Raising a lower bound with batches of operators: 6 electrons in 5 orbitals of dihydroxycarbene

Dihydroxycarbene (CH₂O₂, SMILES O[C]O, with its heavy atoms numbered from the left). Bond lengths in Å: O1–H4 0.99. We keep 6 electrons in 5 localized RHF/6-31G* orbitals, and freeze the other 18. Filled in the mean field: 1 = σ(O1–H4), 2 = p(O1), 3 = sp(C). Empty: 4 = p(C), 5 = σ*(O1–H4).

Let a_p and b_p remove an up and a down electron from orbital p, and E_pq = a_p†a_q + b_p†b_q. Then H = Σ h_pq E_pq + ½ Σ (pq|rs) (E_pq E_rs − δ_qr E_ps) is defined by these rounded integrals, with h_pq = h_qp and (pq|rs) = (qp|rs) = (rs|pq). Any others are set to zero. That can drop small repulsion integrals. With that and the rounding, this H is only a model of the active space. Energies are in millihartree.
h11 = −3510, h22 = −3132, h33 = −2300, h44 = −2172, h55 = −2271, h13 = 103, h15 = −462, h24 = 211, h35 = 30
(11|11) = 825, (11|22) = 610, (11|33) = 270, (11|44) = 343, (11|55) = 700, (22|22) = 706, (22|33) = 332, (22|44) = 414, (22|55) = 530, (33|33) = 651, (33|44) = 522, (33|55) = 259, (44|44) = 566, (44|55) = 314, (55|55) = 670
(12|12) = 47, (13|13) = 4, (14|14) = 8, (15|15) = 182, (23|23) = 7, (24|24) = 70, (25|25) = 21, (34|34) = 71, (35|35) = 13, (45|45) = 5
(11|13) = −6, (11|15) = 93, (11|24) = −111, (11|35) = −39, (22|13) = −21, (22|15) = 159, (22|24) = −115, (22|35) = −15, (33|13) = −12, (33|15) = 38, (33|24) = 64, (33|35) = 58, (44|13) = −14, (44|15) = 58, (44|24) = 50, (44|35) = 33, (55|15) = 25, (55|24) = −90, (55|35) = −39
(12|14) = −18, (12|23) = −2, (12|25) = 25, (12|34) = 4, (12|45) = −11, (13|15) = −18, (14|25) = −10, (14|34) = −4, (14|45) = 5, (15|24) = −47, (15|35) = 7, (23|25) = −2, (23|34) = 19, (23|45) = 3, (24|35) = 16, (25|34) = 2, (25|45) = −9, (34|45) = 8

E₀ is the lowest energy of this finite-basis H for N↑ = 3 up and N↓ = 3 down electrons. Write u_p = a_p†a_p and d_p = b_p†b_p for the occupations. ⟨H⟩ is linear in the moments, the expectation values of normal-ordered products, which make up the reduced density matrices (RDMs). As H is real, we can take the state to be real, so that a product and its adjoint have the same moment. We also average every state over exchanging up and down, so that ⟨d1⟩ = ⟨u1⟩ and so on. Minimizing ⟨H⟩ over all values of the moments that meet a chosen set of necessary conditions is a semidefinite program, and gives a lower bound (the variational 2-RDM method, or bootstrap).

The N-representability conditions that we impose are:
- Sum rules: ⟨(N↑ − 3)X⟩ = ⟨(N↓ − 3)X⟩ = 0, where X is 1, a_p†a_q or b_p†b_q.
- Box bounds: a product of occupations has a moment between 0 and 1, and any other moment is within ±0.5.
- ⟨A†A⟩ ≥ 0 for each single operator A that is a product of one or two creators or annihilators.
- The square O†O has ⟨O†O⟩ ≥ 0 for every real combination O of the operators in a chosen basis, so that their moment matrix ⟨A†B⟩ is positive semidefinite. It has a block for each way of changing N↑ and N↓, up to exchanging them: a†a (with b†b and 1), a†b, aa, ba, a†a†, a†b†, a and a†. Complete blocks give the P (pair), Q (hole pair) and G (particle–hole) conditions.

This H is small enough to diagonalize, so we do that first. To make a trial state, we take the main kets of the exact lowest state, and optimize and round their amplitudes. This trial state, which we don't normalize, gives an upper bound. In its kets, pq creates the singlet pair a_p†b_q† + a_q†b_p†, and pp creates a_p†b_p†.
ψ = 500|11 22 33⟩ − 52|11 22 44⟩ − 44|22 33 55⟩ − 25|11 33 44⟩ + 9|11 24 33⟩ + 9|15 24 33⟩ − 8|11 24 35⟩ − 6|11 33 55⟩ + 5|22 44 55⟩ − 4|12 33 45⟩ + 4|13 22 55⟩ − 3|11 22 55⟩ − 3|15 33 44⟩ + 2|33 44 55⟩
Its energy is U ≈ −11002.347, and its correlation energy, counted from its first ket, is 32. The orbitals hold 1.98, 1.99, 1.98, 0.03 and 0.02 electrons. By the gap we mean U minus the lower bound, and by a gain or loss a rise or fall of the lower bound. We also solve with complete blocks beforehand, and use that bound and E₀ to judge our progress and decide when to stop.

We start with these operators in the basis:
Complete blocks: a†a, a†b
The bound is then −11013.45.

For a large molecule, one solve for each operator is too slow, so here we add batches of up to 6. A candidate is an operator or small group that would give its block a negative eigenvalue at the minimizer, and its square is that of the lowest eigenvector. In each round we shortlist up to 80 candidates, by cheap estimates that use ψ. Choices are made before rounding, and ties or very near ties are broken arbitrarily. Gains, losses and computed bounds follow from the rounded gaps, so a very small gain or loss shows as zero. Moments, matrix entries, weights and other diagnostics are each rounded from unrounded values, so they can disagree in the last digits, or show as zero when small. Numbers are computed in floating point unless they are called proved. Proved bounds are rounded outwards, and the windows between them come from the printed numbers, as do percentages. By the minimizer we mean the optimal moments, taken near their analytic centre if they aren't unique.

If a square averages to −v at the minimizer, forcing it up to zero should raise the bound by about kv²/2, where k is its stiffness. A new operator often gains more than that, since it allows other squares too. One extra solve gives the stiffness of every square: 1/k = gᵀ(∇²Φ)⁻¹g, where g is the gradient of that average with respect to the independent moments, and Φ = −μ Σ log det is the interior-point solver's barrier, summed over the blocks and scalar inequalities, at the central path's point with μ = gap/200.

Candidates can overlap, if they push the minimizer the same way. With C_ij = g_iᵀ(∇²Φ)⁻¹g_j, the overlap of two is C_ij/√(C_ii C_jj), and a batch's joint estimate is the maximum of w·v − wᵀCw/2 over weights w ≥ 0. We fill batches in several ways: by violation per operator, by estimate per operator, by whatever adds most to the joint estimate per operator, and by estimate within each of the two most promising blocks, if that gives a full batch that is new. We then solve again for each batch and keep the best. The gains of single candidates and pairs are shown only for comparison, and the pairs are mostly those with the lowest and highest overlaps.

The dual solution is a certificate: it writes ⟨H⟩ as the bound plus nonnegative terms, such as weighted squares. A term's slack is its value in ψ, so the slacks add up to the gap and show where the bound, or ψ, falls short. In a tight certificate, an operator's square can therefore have a large weight only if the operator nearly annihilates ψ. A certificate's split into squares isn't unique, so squares that we quote in different places can come from different splits.

Round 1. The gap is 11.10.
Terms with most slack, taking at most one from each block: the square of u3 + d3 + 0.71 u4 − 1.73 + … with weight 234 has 2.8; the square of a2†b3 + 0.61 a4†b5 − 0.09 a2†b1 − 0.08 a3†b4 + … with weight 168 has 1.2.
The off-diagonal moments that lower the minimizer's energy most, relative to ψ, are ⟨a2†b2†b4a4⟩ = −0.10 (−0.05 in ψ; coefficient 140 in ⟨H⟩, counting every term with this moment), ⟨d2a2†a4⟩ = 0.032 (0.018 in ψ; coefficient −460 in ⟨H⟩), ⟨d1a2†a4⟩ = 0.029 (0.017 in ψ; coefficient −444 in ⟨H⟩) and ⟨a1†b1†b5a5⟩ = −0.102 (−0.087 in ψ; coefficient 364 in ⟨H⟩).
The candidates in any of the batches:
add | lowest eigenvector of the enlarged matrix | eigenvalue −v | eigenvector's square in ψ | k | kv²/2 | gain
b1a1, b3a3, b4a4, b5a5 | 0.8 b5a5 + 0.6 b4a4 + 0.1 b3a3 + 0.1 b1a1 | −0.015 | 0.010 | 4800 | 0.54 | 0.72
a1†b1†, a3†b3†, a4†b4†, a5†b5† | 0.7 a3†b3† + 0.6 a1†b1† + 0.1 a4†b4† + 0.1 a5†b5† | −0.034 | 0.0077 | 3000 | 1.7 | 4.58
a1†b1†, a5†b5† | a1†b1† + 0.1 a5†b5† | −0.0039 | 0.00023 | 54000 | 0.41 | 0.39
a1†b5†, a4†b2† | 0.8 a1†b5† − 0.6 a4†b2† | −0.0013 | 0.0011 | 59000 | 0.05 | 0.12
a2†b2†, a2†b4† | 0.8 a2†b2† − 0.6 a2†b4† | −0.0025 | 0.0014 | 89000 | 0.28 | 0.41
a2†b2†, a4†b4† | a2†b2† + 0.1 a4†b4† | −0.011 | 0.0030 | 41000 | 2.5 | 1.64
Some pairs of them:
one | other | overlap | gain from both
b1a1, b3a3, b4a4, b5a5 | a1†b1†, a3†b3†, a4†b4†, a5†b5† | 0.44 | 4.58
a1†b1†, a3†b3†, a4†b4†, a5†b5† | a2†b2†, a2†b4† | 0.12 | 6.58
a1†b5†, a4†b2† | a2†b2†, a2†b4† | −0.14 | 0.75
a1†b5†, a4†b2† | a2†b2†, a4†b4† | −0.08 | 1.98
The batches:
filled by | candidates | sum of estimates | joint estimate | gain
most violated | a1†b1†, a3†b3†, a4†b4†, a5†b5†; a2†b2†, a2†b4† | 1.98 | 1.9 | 6.58
highest estimates | a2†b2†, a4†b4†; a1†b1†, a5†b5†; a1†b5†, a4†b2† | 2.96 | 2.6 | 4.12
best joint estimate | a2†b2†, a4†b4†; b1a1, b3a3, b4a4, b5a5 | 3.04 | 2.8 | 2.48
We keep a1†b1†, a2†b2†, a2†b4†, a3†b3†, a4†b4† and a5†b5†. To see why a1†b1† and a5†b5† go together, note that a1†b1†|22 33 55⟩ = a5†b5†|11 22 33⟩. These kets have amplitudes −44 and 500 in ψ, so they cancel in a1†b1† + 0.088 a5†b5†. Its square averages to 0.000006 in ψ, against 0.0077 for a1†b1† alone. The new certificate has a5†b5† in the square of a3†b3† + 0.81 a2†b2† + 0.77 a1†b1† + 0.11 a5†b5† + …, with weight 125, and its cross terms with a5†b5† supply 23 of the coefficient 42 of ⟨a2†b2†b5a5⟩ in ⟨H⟩.

Round 2. The gap is 4.52.
Off the diagonal, the energy is lowered most by ⟨d3a3†a5⟩ = −0.020 (−0.001 in ψ; coefficient 232 in ⟨H⟩), ⟨d2a2†a4⟩ = 0.025 (0.018 in ψ; coefficient −460 in ⟨H⟩) and ⟨d1a2†a4⟩ = 0.023 (0.017 in ψ; coefficient −444 in ⟨H⟩).
The candidates in any of the batches:
add | eigenvector | −v | in ψ | k | kv²/2 | gain
a2†a5†, a3†a4†, a4†a5† | 0.9 a3†a4† + 0.4 a2†a5† + 0.025 a4†a5† | −0.0016 | 0.00065 | 170000 | 0.22 | 0.34
a1†b3† | 0.8 a2†b2† + 0.4 a3†b3† + 0.3 a1†b1† + 0.3 a1†b3† + … | −0.00042 | 0.00086 | 66000 | 0.01 | 0.02
a1†b5† | 0.7 a1†b5† + 0.5 a2†b2† − 0.4 a2†b4† + 0.3 a3†b3† + … | −0.0017 | 0.00057 | 62000 | 0.09 | 0.12
a3†b1† | 0.8 a2†b2† + 0.4 a3†b1† + 0.3 a1†b1† − 0.3 a2†b4† + … | −0.00052 | 0.00076 | 61000 | 0.01 | 0.02
a3†b5† | 0.7 a3†b3† + 0.6 a2†b4† + 0.4 a3†b5† − 0.2 a1†b1† + … | −0.0012 | 0.0014 | 120000 | 0.09 | 0.16
a5†b1† | 0.6 a5†b1† + 0.5 a2†b2† + 0.4 a3†b3† − 0.3 a2†b4† + … | −0.0013 | 0.00059 | 50000 | 0.04 | 0.08
a5†b3† | 0.8 a3†b3† + 0.4 a2†b4† + 0.3 a5†b3† − 0.3 a1†b1† + … | −0.00070 | 0.00094 | 170000 | 0.04 | 0.11
Some pairs of them:
one | other | overlap | gain from both
a2†a5†, a3†a4†, a4†a5† | a5†b3† | −0.25 | 0.45
a1†b3† | a3†b1† | 0.97 | 0.02
a1†b5† | a5†b1† | 0.84 | 0.18
a3†b5† | a5†b1† | 0.03 | 0.23
The batches:
filled by | candidates | sum of estimates | joint estimate | gain
most violated | a1†b5†; a5†b1†; a3†b5†; a5†b3†; a3†b1†; a1†b3† | 0.28 | 0.19 | 0.45
highest estimates | a1†b5†; a3†b5†; a2†a5†, a3†a4†, a4†a5†; a5†b1† | 0.44 | 0.35 | 0.68
best joint estimate | a1†b5†; a3†b5†; a2†a5†, a3†a4†, a4†a5†; a5†b3† | 0.44 | 0.39 | 0.64
We keep a2†a5†, a3†a4†, a4†a5†, a1†b5†, a3†b5† and a5†b1†.

Round 3. The gap is 3.84.
The candidates in any of the batches:
add | eigenvector | −v | in ψ | k | kv²/2 | gain
a1†a4† | 0.8 a3†a4† + 0.5 a2†a5† − 0.4 a1†a4† + … | −0.00067 | 0.00042 | 170000 | 0.04 | 0.08
a1†b2†, a2†b1†, a4†b5†, a5†b4† | 0.7 a1†b2† + 0.7 a2†b1† − 0.03 a4†b5† − 0.03 a5†b4† | −0.0029 | 0.00029 | 56000 | 0.24 | 0.16
a1†b3† | 0.7 a2†b2† + 0.5 a3†b3† + 0.4 a1†b3† + 0.2 a1†b1† + … | −0.00069 | 0.00065 | 53000 | 0.01 | 0.04
a3†b1† | 0.7 a2†b2† + 0.5 a3†b3† + 0.4 a3†b1† + 0.2 a1†b1† + … | −0.00068 | 0.00065 | 55000 | 0.01 | 0.05
a5†b3† | 0.8 a2†b4† + 0.4 a3†b3† + 0.4 a3†b5† + 0.3 a5†b3† + … | −0.00066 | 0.0019 | 120000 | 0.03 | 0.06
Some pairs of them:
one | other | overlap | gain from both
a1†a4† | a3†b1† | −0.51 | 0.20
a1†b2†, a2†b1†, a4†b5†, a5†b4† | a1†b3† | 0.15 | 0.18
a1†b3† | a3†b1† | 0.99 | 0.05
a1†b3† | a5†b3† | 0.04 | 0.11
The batches:
filled by | candidates | sum of estimates | joint estimate | gain
most violated | a1†b2†, a2†b1†, a4†b5†, a5†b4†; a1†b3†; a3†b1† | 0.26 | 0.23 | 0.19
highest estimates | a1†b2†, a2†b1†, a4†b5†, a5†b4†; a1†a4†; a5†b3† | 0.31 | 0.31 | 0.28
best joint estimate | a1†b2†, a2†b1†, a4†b5†, a5†b4†; a1†a4†; a3†b1† | 0.29 | 0.33 | 0.38
block a†b† only | a1†b2†, a2†b1†, a4†b5†, a5†b4†; a5†b3†; a3†b1† | 0.28 | 0.26 | 0.24
We keep a1†a4†, a1†b2†, a2†b1†, a3†b1†, a4†b5† and a5†b4†. Since a1†a4† puts an electron into the nearly full σ(O1–H4), it nearly annihilates ψ, and its square averages to only 0.0083 there. The new certificate has a1†a4† in the square of a3†a4† + 0.41 a2†a5† − 0.22 a1†a4† + …, with weight 389, and its cross terms with a1†a4† supply 174 of the coefficient 412 of ⟨a1†a3⟩ in ⟨H⟩.

Round 4. The gap is 3.46.
The candidates in any of the batches:
add | eigenvector | −v | in ψ | k | kv²/2 | gain
a1†a2† | 0.8 a3†a4† − 0.5 a1†a2† + 0.3 a2†a5† − 0.1 a1†a4† + … | −0.00033 | 0.00015 | 95000 | 0.01 | 0.02
a1†a5†, a2†a4† | 0.7 a1†a5† − 0.7 a2†a4† | −0.0010 | 0.00004 | 100000 | 0.05 | 0.06
a1†a5†, a2†a4†, a3†a5† | 0.7 a2†a4† − 0.7 a1†a5† + 0.2 a3†a5† | −0.0012 | 0.00029 | 110000 | 0.08 | 0.12
a1†b3† | 0.7 a2†b2† + 0.5 a1†b1† + 0.3 a3†b1† + 0.2 a1†b3† + … | −0.00031 | 0.00089 | 160000 | 0.01 | 0.03
a2†b3† | 0.7 a2†b1† − 0.6 a2†b3† + 0.4 a1†b2† − 0.04 a4†b5† + … | −0.0015 | 0.00040 | 81000 | 0.09 | 0.14
a3†b2† | 0.7 a1†b2† − 0.6 a3†b2† + 0.4 a2†b1† − 0.04 a5†b4† + … | −0.0015 | 0.00040 | 81000 | 0.09 | 0.14
a3†b4† | 0.8 a3†b4† − 0.5 a1†b2† − 0.2 a2†b1† + … | −0.00029 | 0.00042 | 65000 | <0.01 | 0.03
a4†b3† | 0.8 a4†b3† − 0.5 a2†b1† − 0.2 a1†b2† + … | −0.00029 | 0.00042 | 65000 | <0.01 | 0.03
a5†b3† | 0.7 a2†b4† + 0.6 a3†b3† + 0.3 a5†b3† + 0.2 a3†b5† + … | −0.00041 | 0.0011 | 220000 | 0.02 | 0.05
Some pairs of them:
one | other | overlap | gain from both
a1†a2† | a4†b3† | −0.21 | 0.05
a1†a5†, a2†a4†, a3†a5† | a4†b3† | 0.01 | 0.15
a2†b3† | a3†b2† | 1.00 | 0.15
a3†b4† | a4†b3† | 1.00 | 0.15
The batches:
filled by | candidates | sum of estimates | joint estimate | gain
most violated | a2†b3†; a3†b2†; a1†a5†, a2†a4†; a5†b3†; a1†a2† | 0.26 | 0.17 | 0.29
highest estimates | a2†b3†; a3†b2†; a1†a5†, a2†a4†, a3†a5†; a5†b3† | 0.28 | 0.19 | 0.32
best joint estimate | a2†b3†; a1†a5†, a2†a4†; a5†b3†; a3†b4†; a1†a2† | 0.17 | 0.18 | 0.32
block a†b† only | a2†b3†; a3†b2†; a5†b3†; a1†b3†; a3†b4†; a4†b3† | 0.21 | 0.11 | 0.35
We keep a1†b3†, a2†b3†, a3†b2†, a3†b4†, a4†b3† and a5†b3†. Since a5†b3† puts an electron into the nearly full sp(C), it nearly annihilates ψ, and its square averages to only 0.011 there. The new certificate has a5†b3† in the square of a3†b3† + 0.43 a2†b4† − 0.32 a1†b5† + 0.14 a5†b3† + …, with weight 233, and its cross terms with a5†b3† supply 67 of the coefficient 232 of ⟨d3a3†a5⟩ in ⟨H⟩.

Round 5. The gap is 3.11.
Terms with most slack: the square of u5 + d5 + 0.93 u1 + 0.93 d1 + … with weight 111 has 0.8; the square of a2†b3 + 0.5 a3†b2 − 0.28 a2†b1 + 0.28 a4†b5 + … with weight 174 has 0.38; the square of a3†b3† + 0.92 a2†b2† + 0.77 a1†b1† + 0.18 a4†b4† + … with weight 134 has 0.21.
Off the diagonal, the energy is lowered most by ⟨d2a1†a5⟩ = −0.004 (0.000 in ψ; coefficient 636 in ⟨H⟩), ⟨d3a3†a5⟩ = −0.012 (−0.001 in ψ; coefficient 232 in ⟨H⟩), ⟨u2a1†a5⟩ = −0.004 (0.000 in ψ; coefficient 536 in ⟨H⟩) and ⟨d1a2†a4⟩ = 0.020 (0.017 in ψ; coefficient −444 in ⟨H⟩).
The candidates in any of the batches:
add | eigenvector | −v | in ψ | k | kv²/2 | gain
b1a1, b2a2, b3a3, b4a4 | b4a4 + 0.1 b3a3 + 0.06 b2a2 + 0.025 b1a1 | −0.0021 | 0.00088 | 45000 | 0.10 | 0.12
a1†a5†, a2†a4† | 0.7 a1†a5† − 0.7 a2†a4† | −0.0010 | 0.00004 | 130000 | 0.07 | 0.08
a1†b4† | 0.6 a1†b2† + 0.6 a3†b4† + 0.5 a4†b3† − 0.2 a1†b4† + … | −0.00032 | 0.00056 | 340000 | 0.02 | 0.04
a2†b5† | 0.8 a4†b3† − 0.5 a2†b5† + 0.2 a2†b3† − 0.2 a2†b1† + … | −0.0011 | 0.00040 | 130000 | 0.08 | 0.15
a4†b1† | 0.6 a2†b1† + 0.6 a4†b3† + 0.5 a3†b4† − 0.2 a4†b1† + … | −0.00032 | 0.00056 | 340000 | 0.02 | 0.04
a5†b2† | 0.8 a3†b4† − 0.5 a5†b2† + 0.2 a3†b2† − 0.2 a1†b2† + … | −0.0011 | 0.00040 | 130000 | 0.08 | 0.15
Some pairs of them:
one | other | overlap | gain from both
b1a1, b2a2, b3a3, b4a4 | a2†b5† | −0.24 | 0.34
a1†b4† | a4†b1† | 1.00 | 0.05
a2†b5† | a5†b2† | 1.00 | 0.15
The batches:
filled by | candidates | sum of estimates | joint estimate | gain
most violated | a2†b5†; a5†b2†; b1a1, b2a2, b3a3, b4a4 | 0.26 | 0.24 | 0.34
highest estimates | a2†b5†; a5†b2†; a1†a5†, a2†a4†; a1†b4†; a4†b1† | 0.27 | 0.16 | 0.38
best joint estimate | a2†b5†; b1a1, b2a2, b3a3, b4a4; a1†b4† | 0.20 | 0.28 | 0.45
We keep b1a1, b2a2, b3a3, b4a4, a1†b4† and a2†b5†.

Round 6. The gap is 2.658.
The candidates in any of the batches:
add | eigenvector | −v | in ψ | k | kv²/2 | gain
b5a5 | 0.7 b5a5 + 0.7 b4a4 + 0.08 b3a3 + 0.08 b1a1 + … | −0.0038 | 0.00059 | 8800 | 0.064 | 0.094
a1†a2† | 0.8 a3†a4† − 0.5 a1†a2† + 0.4 a2†a5† − 0.1 a1†a4† + … | −0.00031 | 0.00010 | 96000 | 0.005 | 0.011
a1†a2†, a2†a3† | 0.7 a1†a2† + 0.6 a2†a3† − 0.3 a2†a5† − 0.1 a3†a4† + … | −0.00085 | 0.000063 | 160000 | 0.058 | 0.075
a1†a5†, a2†a4† | 0.7 a1†a5† − 0.7 a2†a4† | −0.0010 | 0.00004 | 120000 | 0.060 | 0.072
a4†b1† | 0.7 a4†b3† − 0.5 a2†b5† − 0.5 a4†b1† + 0.2 a3†b4† + … | −0.00082 | 0.00085 | 170000 | 0.057 | 0.099
a5†b2† | 0.6 a3†b4† − 0.5 a5†b2† − 0.5 a1†b4† + 0.2 a2†b5† + … | −0.00092 | 0.0010 | 200000 | 0.085 | 0.150
Some pairs of them:
one | other | overlap | gain from both
b5a5 | a1†a5†, a2†a4† | −0.13 | 0.180
a1†a2† | a5†b2† | 0.07 | 0.156
a1†a5†, a2†a4† | a4†b1† | 0.01 | 0.155
a4†b1† | a5†b2† | 0.92 | 0.155
The batches:
filled by | candidates | sum of estimates | joint estimate | gain
most violated | b5a5; a5†b2†; a4†b1†; a1†a5†, a2†a4†; a1†a2† | 0.271 | 0.26 | 0.364
highest estimates | a5†b2†; b5a5; a4†b1†; a1†a5†, a2†a4†; a1†a2† | 0.271 | 0.26 | 0.364
best joint estimate | a5†b2†; b5a5; a1†a5†, a2†a4†; a1†a2†, a2†a3† | 0.267 | 0.32 | 0.423
We keep b5a5, a1†a2†, a1†a5†, a2†a3†, a2†a4† and a5†b2†. Note that b5a5|22 33 55⟩ = b1a1|11 22 33⟩. These kets have amplitudes −44 and 500 in ψ, so they cancel in b5a5 + 0.088 b1a1. Its square averages to 0.00032 in ψ, against 0.0080 for b5a5 alone. The new certificate has b5a5 in the square of b5a5 + 0.3 b4a4 + 0.09 b1a1 + 0.04 b3a3 + …, with weight 77, and its cross terms with b5a5 supply 6.2 of the coefficient 26 of ⟨a3†b3†b5a5⟩ in ⟨H⟩.

With 36 operators added, the bound is −11004.582 and the gap is 2.235. We stop here, because little is left to gain in this way.

To judge what completing one block would gain, we can add up kv²/2 over the negative eigenvectors that it would have at the last minimizer:
block | lowest eigenvalue | Σ kv²/2 | gain
aa | 0.0014 | 0 | 0.000
ba | −0.00082 | 0.039 | 0.081
a†a† | −0.000041 | 0.001 | 0.010
a†b† | −0.00020 | 0.002 | 0.005
Completing every block, which gives all of P, Q and G, would leave a gap of 2.134. Adding the T1 and T2 conditions as well, ⟨O†O + OO†⟩ ≥ 0 for every cubic O, would leave 0.272.

Call an orbital full if it holds over 1.5 electrons in ψ, empty if under 0.5, and otherwise half-full. This is what the bound loses when a whole class of operators is taken out of the basis, leaving aside the constant and any linear operators:
takes electrons from | puts them into | operators | loss
full | full | 27 | 14.22
empty | full | 18 | 78.9
full | empty | 18 | 27.8
empty | empty | 12 | 105.7
full, full | – | 3 | 0.472
empty, empty | – | 2 | 0.472
– | full, full | 11 | 5.89
– | empty, full | 15 | 2.15
– | empty, empty | 5 | 4.96

The sum-of-squares certificate for the conditions that we chose, rounded to rational numbers and verified in exact arithmetic, proves E₀ ≥ −11004.583. These are some of its main squares:
weight | operator | slack
602 | a1†a5 + 0.75 b1†b5 − 0.14 d3 + 0.4 + … | 0.20
426 | a1†b5 + 0.18 a5†b5 − 0.13 a2†b4 − 0.09 a5†b1 + … | 0.04
382 | a3†b3† + 0.17 a5†b1† + 0.17 a2†b4† − 0.16 a1†b5† + … | 0.04
266 | b1†b5 − 0.22 u5 − 0.15 b2†b4 + 0.23 + … | 0.04
235 | a2†a4 − 0.48 u5 − 0.48 u1 + 0.42 d4 + … | 0.33
167 | b4a4 + 0.14 b5a5 + 0.11 b3a3 + 0.06 b2a2 + … | 0.06
Note that a1†b5|22 33 55⟩ = −a5†b1|11 22 33⟩. These kets have amplitudes −44 and 500 in ψ, so they cancel in a1†b5 − 0.088 a5†b1. Its square averages to 0.00013 in ψ, against 0.0078 for a1†b5 alone.

With the trial state, we have proved −11004.583 ≤ E₀ ≤ −11002.347, a window of 2.236, or 7.0% of ψ's correlation energy. Our earlier diagonalization gave E₀ ≈ −11002.615, so the lower bound is off by 1.968 and the upper by 0.268.